Combining N-representability conditions on a budget: 6 electrons in 7 orbitals of silylacetylene with its C2–C1–H4 angle at 155°

Silylacetylene (C₂H₄Si, SMILES C#C[SiH3], with its heavy atoms numbered from the left), with its C2–C1–H4 angle set to 155°. Its heavy atoms lie in the xy plane. Bond lengths in Å: C1–C2 1.20; C2–Si 1.85. We keep 6 electrons in 7 localized RHF/6-31G* orbitals, and freeze the other 24. Filled in the mean field: 1 = σ(C1–C2), 2 = σ(C2–Si), 3 = πz(C1–C2). Empty: 4 = π*(C1–C2), 5 = πz*(C1–C2), 6 = σ*(C2–Si), 7 = σ*(C1–C2).

H = Σ h_pq E_pq + ½ Σ (pq|rs)(E_pq E_rs − δ_qr E_ps), where E_pq = a_p†a_q + b_p†b_q, and a and b annihilate up and down electrons. Our bounds are for this finite model, defined by these rounded integrals, with h_pq = h_qp, (pq|rs) = (qp|rs) = (rs|pq) and all others zero. Repulsion integrals under 12 were replaced by their mean field. All energies are in millihartree.
h11 = −3552, h22 = −2820, h33 = −2613, h44 = −2401, h55 = −2330, h66 = −1654, h77 = −1940, h12 = −8, h16 = −4, h17 = 138, h26 = −466, h27 = 2, h35 = 215, h46 = −9, h47 = 16, h67 = 82
(11|11) = 764, (11|22) = 400, (11|33) = 540, (11|44) = 540, (11|55) = 538, (11|66) = 309, (11|77) = 718, (22|22) = 635, (22|33) = 382, (22|44) = 417, (22|55) = 408, (22|66) = 468, (22|77) = 431, (33|33) = 474, (33|44) = 449, (33|55) = 483, (33|66) = 295, (33|77) = 534, (44|44) = 525, (44|55) = 481, (44|66) = 318, (44|77) = 561, (55|55) = 521, (55|66) = 312, (55|77) = 559, (66|66) = 417, (66|77) = 331, (77|77) = 728
(12|12) = 16, (13|13) = 82, (14|14) = 31, (15|15) = 31, (17|17) = 131, (23|23) = 24, (24|24) = 37, (25|25) = 36, (26|26) = 97, (27|27) = 25, (34|34) = 14, (35|35) = 134, (37|37) = 33, (45|45) = 21, (46|46) = 16, (47|47) = 51, (56|56) = 15, (57|57) = 49
(11|12) = −53, (11|16) = −28, (11|26) = 102, (11|27) = −32, (11|67) = 20, (22|12) = 26, (22|16) = 16, (22|17) = −69, (22|26) = 98, (22|27) = 59, (22|35) = −121, (22|47) = −12, (22|67) = 27, (33|12) = −16, (33|26) = 82, (33|27) = −17, (44|12) = −12, (44|26) = 100, (44|27) = −12, (44|67) = 15, (55|12) = −14, (55|26) = 97, (55|27) = −14, (55|67) = 14, (66|12) = 17, (66|17) = −55, (66|26) = 42, (66|27) = 40, (66|35) = −87, (66|67) = 18, (77|12) = −42, (77|16) = −20, (77|26) = 116, (77|27) = −22, (77|67) = 27
(12|17) = −23, (12|35) = −29, (13|23) = 12, (13|25) = −31, (13|56) = −15, (13|57) = 58, (14|24) = 13, (15|23) = −16, (15|37) = 31, (16|35) = −12, (17|26) = −32, (17|27) = −27, (17|35) = 100, (17|67) = −13, (23|25) = −26, (23|37) = −13, (23|56) = −15, (24|46) = 22, (24|47) = −22, (25|36) = −12, (25|56) = 20, (25|57) = −21, (26|35) = −40, (26|67) = 20, (27|35) = −26

What is the best lower bound on the energy E of the lowest singlet that we can find, if the conditions that we add to P, Q and G may cost 2000 in all? The variational 2-RDM (two-electron reduced density matrix) lower bound, or bootstrap, is a semidefinite program. Its unknowns are the one- and two-body moments (expectation values), and it minimizes ⟨H⟩ under conditions that the true state meets. The moments that it finds, the minimizer, need not be those of any state. They can be taken real, and averaged over spin rotations and the changes of orbitals' signs that leave H unchanged. We start with the sum rules ⟨N⟩ = 6, ⟨E_pq N⟩ = 6⟨E_pq⟩ and ⟨S²⟩ = 0, and with ⟨O†O⟩ ≥ 0 for every O that removes two electrons (the P condition), adds two (Q) or moves one (G).

For orbital 1, say, α1 = a1†a1, β1 = b1†b1, α1′ = 1 − α1, n1 = E11, m1 = 2 − n1, S1 is its spin, and z1, s1 and d1 project on zero, single and double occupation. A configuration lists the number of electrons in each orbital. The upper bound comes from a truncated configuration-interaction (CI) trial state, here CISD (up to two electrons moved from 2220000), at −11105.024. Its main configurations, with their weights rounded down, are 2220000 96.4%, 2200200 2.1%, 1210101 0.48%, 2020020 0.37%, 2110110 0.17%, 0220002 0.12%. We build several such states with the help of full CI, which is affordable here, and pick one with a small error. Full CI also guides the search, by showing how much is left to gain. Numbers are computed in floating point unless they are called proved. Proved bounds are rounded outwards. Unproved energies and gains can be off by 1 in their last digit, as we round them so that they add up. Working uses the printed numbers, an expectation value given without working uses the unrounded moments, and a 0 may be a small number rounded.

P, Q and G give −11111.946, which leaves a gap of 6.922. We show a few of the moments, rounded, in units of 10⁻⁴. We mostly pick ones that differ a lot from the trial state's, or that a test below depends on.
moment | meaning | trial state | minimizer
m3 | holes in πz(C1–C2) | 501 | 602
z2 | σ(C2–Si) empty | 47 | 76
m1m2 | holes in σ(C1–C2) times holes in σ(C2–Si) | 6 | 101
S2·S3 | spin correlation of σ(C2–Si) and πz(C1–C2) | −11 | −17
E62² | a pair from σ(C2–Si) to σ*(C2–Si) | −1208 | −1457
E32E65 | electrons from σ(C2–Si) to πz(C1–C2) and from πz*(C1–C2) to σ*(C2–Si) | 172 | 272
E51E73 | electrons from σ(C1–C2) to πz*(C1–C2) and from πz(C1–C2) to σ*(C1–C2) | 1 | −217
Against the trial state, the minimizer changes the terms of H that move no electrons by +10.05. Among the others, it saves most on moving two electrons from σ(C1–C2) and πz(C1–C2) to πz*(C1–C2) and σ*(C1–C2) (−2.85), then a pair from σ(C2–Si) to σ*(C2–Si) (−2.41), then a pair from σ(C1–C2) to σ*(C1–C2) (−1.97).
With K = n4 + n5 + n6 + n7 electrons excited, ⟨K(K − 1)⟩/⟨K⟩ would be 1 for double excitations alone. It is 1.00 in the trial state and 1.57 in the minimizer, whose excitations come in larger bunches.

Erdahl's T1 condition is ⟨O†O + OO†⟩ ≥ 0 for any sum O of products of three annihilators. The three-body terms cancel. T2 is like T1, but for products of a creator followed by two annihilators. The negative eigenvalues of the whole T1 matrix, over spin orbitals, add up to −955 in those units, with most weight on products of the orbitals 236 (11%), 145 (7%), 267 (5%) and 157 (5%). Those of T2 add up to −5248, led by 5†26 (4%), 3†26 (3%), 2†25 (3%) and 2†23 (2%).

To find the numbered tests, we scan thousands of simple inequalities at the minimizer, and pick a few that it breaks, favouring short ones with a large estimated gain.

(1) This tests the amplitude for moving two electrons from σ(C2–Si) and πz*(C1–C2) to πz(C1–C2) and σ*(C2–Si) with the T2 operators u = b2†a2a6, v = b2†a3a5 and w = b3†a2a5, writing (u,v) for ⟨u†v + vu†⟩.
(u,u) = ⟨α2β2′α6 + α2′β2α6′⟩ = ⟨½ m2 − z2 + ⅔ S2·S6⟩ = ½(163) − 76 + ⅔(−5) ≈ 2.2
(v,v) = ⟨β2′α3α5 + β2α3′α5′⟩ = ⟨½ m3 − ¼ m2m3 + ¼ m2n5 − ¼ m3n5 + ⅓ S2·S3 + ⅓ S2·S5 + ⅓ S3·S5⟩ = ½(602) − ¼(114) + ¼(116) − ¼(1056) + ⅓(−17) + ⅓(5) + ⅓(−34) ≈ 22.2
(w,w) = ⟨α2β3′α5 + α2′β3α5′⟩ = ⟨½ m2 − ¼ m2m3 − ¼ m2n5 + ¼ m3n5 + ⅓ S2·S3 + ⅓ S2·S5 + ⅓ S3·S5⟩ = ½(163) − ¼(114) − ¼(116) + ¼(1056) + ⅓(−17) + ⅓(5) + ⅓(−34) ≈ 273
(u,v) = ⟨a2†a6†a5a3⟩ = ⟨⅙ E23E65 − ⅙ E63E25⟩ = ⅙(15) − ⅙(−7) ≈ 3.7
(u,w) = ⟨−a6†b3†b2a5⟩ = ⟨−⅓ E32E65 − ⅙ E62E35⟩ = −⅓(272) − ⅙(−182) ≈ −60
(v,w) = ⟨−a3†b3†b2a2⟩ = ⟨−½ E32²⟩ = −½(74) = −37
For O = 4u + v + w, (O,O) = 16(2.2) + 22.2 + 273 + 8(3.7) + 8(−60) + 2(−37) = −194, which is impossible. The trial state gives 105.

(2) An odd number of electrons in πz(C1–C2) leaves a net spin. With Y = m3 − 1 and T = 2 S2 + S3, Y + 2Tz is odd, so its square is at least 1, and averaging over rotations gives 3Y² + 4T² ≥ 3.
⟨Y²⟩ = ⟨1 − m3 + 2 z3⟩ = 10000 − 602 + 2(256) = 9910
⟨T²⟩ = ⟨3 s2 + ¾ s3 + 4 S2·S3⟩ = 3(11) + ¾(90) + 4(−17) = 32.5
⟨3Y² + 4T² − 3⟩ = 3(9910) + 4(32.5) − 30000 = −140, which is impossible. The trial state gives 155.

(3) The spin of σ(C2–Si) can't pair fully with πz(C1–C2) and σ*(C2–Si) at once. They have spin j ≤ 1, and its product with a spin ½ is at least −(j + 1)/2. So S2·(S3 + S6) ≥ −s2.
⟨s2 + S2·S3 + S2·S6⟩ = 11 + (−17) + (−5) = −11, which is impossible. The trial state gives 7.6.

(4) This tests the amplitude for moving two electrons from σ(C2–Si) and πz*(C1–C2) to πz(C1–C2) and σ*(C2–Si) with the T2 operators u = b2†a2a6, v = b3†a2a5 and w = b5†a5a7.
(u,u) = ⟨α2β2′α6 + α2′β2α6′⟩ = ⟨½ m2 − z2 + ⅔ S2·S6⟩ = ½(163) − 76 + ⅔(−5) ≈ 2.2
(v,v) = ⟨α2β3′α5 + α2′β3α5′⟩ = ⟨½ m2 − ¼ m2m3 − ¼ m2n5 + ¼ m3n5 + ⅓ S2·S3 + ⅓ S2·S5 + ⅓ S3·S5⟩ = ½(163) − ¼(114) − ¼(116) + ¼(1056) + ⅓(−17) + ⅓(5) + ⅓(−34) ≈ 273
(w,w) = ⟨α5β5′α7 + α5′β5α7′⟩ = ⟨½ n5 − d5 + ⅔ S5·S7⟩ = ½(577) − 242 + ⅔(−36) = 22.5
(u,v) = ⟨−a6†b3†b2a5⟩ = ⟨−⅓ E32E65 − ⅙ E62E35⟩ = −⅓(272) − ⅙(−182) ≈ −60
(u,w) = 0
(v,w) = ⟨a7†b3†b5a2⟩ = ⟨⅙ E32E75 + ⅓ E72E35⟩ = ⅙(25) + ⅓(−108) ≈ −32
For O = 5u + v + w, (O,O) = 25(2.2) + 273 + 22.5 + 10(−60) + 10(0) + 2(−32) = −313.5, which is impossible. The trial state gives 129. Mixing in 313.5/442.5 ≈ 71% of the trial state would repair it, so alone it can close at most that much of the gap.

Braces limit O to some orbitals. Three sets in braces give the orbitals for each of O's three factors. We can ask that a few orbitals have a positive reduced density matrix, with only the electron numbers and spins that the other orbitals can complete. Its higher moments are new unknowns, shared with any other condition on those orbitals.
A condition's cost is its number of Lagrange multipliers: one for an equation or inequality, and r(r + 1)/2 for each spin block with r rows, which makes 3724 for P, Q and G. Its least eigenvalue is that of its matrix at the current minimizer, in the moments' units, with a row for each distinct product of operators. Its gain is the rise in the bound when we add it and solve again. A density matrix has a row for each allowed state. Higher moments are chosen to make the least eigenvalue as large as possible, even where kept conditions share them.
These are the candidates, each tried on its own. Some come from the tests. The others are of types drawn at random, with any orbitals picked from many choices for a large estimated gain, at this minimizer or at the one with another candidate added.
condition | cost | least eigenvalue | gain
(a) (4) alone | 1 | – | 0.437
(b) (2) for every choice of orbitals | 42 | – | 0.109
(c) density matrix of {1,5,7} | 105 | −1.1 | 0.308
(d) density matrices of {1,2,3}, {1,2,6}, {1,2,7} and {2,5,6} | 420 | −1.8 | 0.949
(e) T2 on {1,5,7} | 423 | −9.3 | 0.202
(f) T1 on {5,6}{1,2,3}{2,5,6,7} | 686 | −20 | 1.017
(g) T1 on {1,2,3,5,6} | 875 | −22 | 0.667
(h) T2 on {2,3,5,7}†{2,3}{2,5,6} | 1200 | −18 | 0.956

Do the gains add? We try some pairs.
conditions | cost | sum of their gains | gain together
(a) and (b) | 43 | 0.546 | 0.469
(a) and (d) | 421 | 1.386 | 1.105
(b) and (d) | 462 | 1.058 | 0.956
(b) and (f) | 728 | 1.126 | 1.121
(b) and (g) | 917 | 0.776 | 0.819
(b) and (h) | 1242 | 1.065 | 0.984
(c) and (d) | 525 | 1.257 | 1.407
(c) and (e) | 528 | 0.510 | 0.308
(c) and (h) | 1305 | 1.264 | 1.277
(d) and (g) | 1295 | 1.616 | 1.401
(f) and (h) | 1886 | 1.973 | 1.447
(g) and (h) | 2075 | 1.623 | 1.231
Of these pairs, (f) and (h) overlap most, by 0.526. (c) and (d) help each other most, by 0.150.

These are all the combinations that fit the budget and leave no room for another candidate.
conditions | cost | sum of their gains | gain together
(a), (b), (c), (d), (e) and (f) | 1677 | 3.022 | 2.069
(a), (b), (c), (d), (e) and (g) | 1866 | 2.672 | 1.926
(a), (b), (c), (d) and (h) | 1768 | 2.759 | 1.934
(a), (b), (c), (e) and (h) | 1771 | 2.012 | 1.293
(a), (b), (c), (f) and (g) | 1709 | 2.538 | 1.599
(a), (b), (f) and (h) | 1929 | 2.519 | 1.450
(a), (c), (f) and (h) | 1992 | 2.718 | 1.652
(a), (d), (f) and (g) | 1982 | 3.070 | 1.701
(a), (e), (f) and (g) | 1985 | 2.323 | 1.546
We keep (a), (b), (c), (d), (e) and (f). Adding up the separate gains would have chosen (a), (d), (f) and (g), and lost 0.368.

The gap is now 4.853. What is still wrong with the minimizer?
moment | meaning | trial state | minimizer
m3 | holes in πz(C1–C2) | 501 | 578
m1n7 | holes in σ(C1–C2) times electrons in σ*(C1–C2) | 105 | 135
m2m3 | holes in σ(C2–Si) times holes in πz(C1–C2) | 22 | 102
n5n7 | electrons in πz*(C1–C2) times electrons in σ*(C1–C2) | 52 | 72
E53² | a pair from πz(C1–C2) to πz*(C1–C2) | −2851 | −3007
Against the trial state, the minimizer changes the terms of H that move no electrons by +8.07. Among the others, it saves most on moving a pair from πz(C1–C2) to πz*(C1–C2) (−2.08), then a pair from σ(C1–C2) to σ*(C1–C2) (−1.68), then a pair from σ(C2–Si) to σ*(C2–Si) (−1.54).
⟨K(K − 1)⟩/⟨K⟩ is 1.37, against 1.00 in the trial state.

The negative eigenvalues of T1 add up to −380, led by 137 (6%), 126 (6%), 335 (6%) and 127 (5%). Those of T2 add up to −2269, led by 3†26 (4%), 5†35 (3%), 5†26 (2%) and 2†23 (2%).

(5) This tests the amplitude for moving two electrons from πz(C1–C2) and πz*(C1–C2) to σ(C1–C2) and σ*(C1–C2) with the T2 operators u = b5†a1a7, v = b7†a3a7 and w = b3†a1a2.
(u,u) = ⟨α1β5′α7 + α1′β5α7′⟩ = ⟨½ n7 + ¼ m1n5 − ¼ m1n7 − ¼ n5n7 + ⅓ S1·S5 + ⅓ S1·S7 + ⅓ S5·S7⟩ = ½(99) + ¼(79) − ¼(135) − ¼(72) + ⅓(12) + ⅓(−26) + ⅓(−26) ≈ 4.2
(v,v) = ⟨α3α7β7′ + α3′α7′β7⟩ = ⟨½ n7 − d7 + ⅔ S3·S7⟩ = ½(99) − 23 + ⅔(11) ≈ 34
(w,w) = ⟨α1α2β3′ + α1′α2′β3⟩ = ⟨½ m3 + ¼ m1m2 − ¼ m1m3 − ¼ m2m3 + ⅓ S1·S2 + ⅓ S1·S3 + ⅓ S2·S3⟩ = ½(578) + ¼(50) − ¼(85) − ¼(102) + ⅓(2) + ⅓(−26) + ⅓(−15) ≈ 242
(u,v) = ⟨−a1†b7†b5a3⟩ = ⟨−⅓ E13E75 − ⅙ E73E15⟩ = −⅓(−40) − ⅙(−6) ≈ 14.3
(u,w) = ⟨−a7†b3†b5a2⟩ = ⟨−⅙ E32E75 − ⅓ E72E35⟩ = −⅙(32) − ⅓(−105) ≈ 29.7
(v,w) = 0
For O = 8u − 3v − w, (O,O) = 64(4.2) + 9(34) + 242 − 48(14.3) − 16(29.7) + 6(0) ≈ −345, which is impossible. The trial state gives 200.

T2′ extends T2 by letting each of its two squares add its own single annihilators, on any of the same orbitals, to O.
Leaving out each addition in turn would lose 0.004, 0.049, 0.211, 0.690, 0.000 and 0.533. So T2 on {1,5,7} could now be dropped. For comparison, P, Q and G would leave 2.868 with all of T1 at a cost of 6958, or 1.231 with all of T2′ at a cost of 74781.

For the conditions that we kept, the Lagrange multipliers write H as a constant plus terms with nonnegative expectation values (a sum-of-squares certificate, too long to print). Rounding them and the trial state, checking in exact arithmetic and rounding the result outwards proves −11109.877 ≤ E ≤ −11105.023.
Evaluating the certificate in the trial state shows where the remaining gap is, rounded so as to add up: 0.555 in P, 0.424 in Q, 2.446 in G, 0.039 in (4), 0.166 in the density matrix of {1,5,7}, 0.615 in the density matrices of {1,2,3}, {1,2,6}, {1,2,7} and {2,5,6} and 0.608 in T1 on {5,6}{1,2,3}{2,5,6,7}. The other conditions have under 0.001 each. Full CI gives −11106.165, so 1.141 of the gap is the trial state's own error.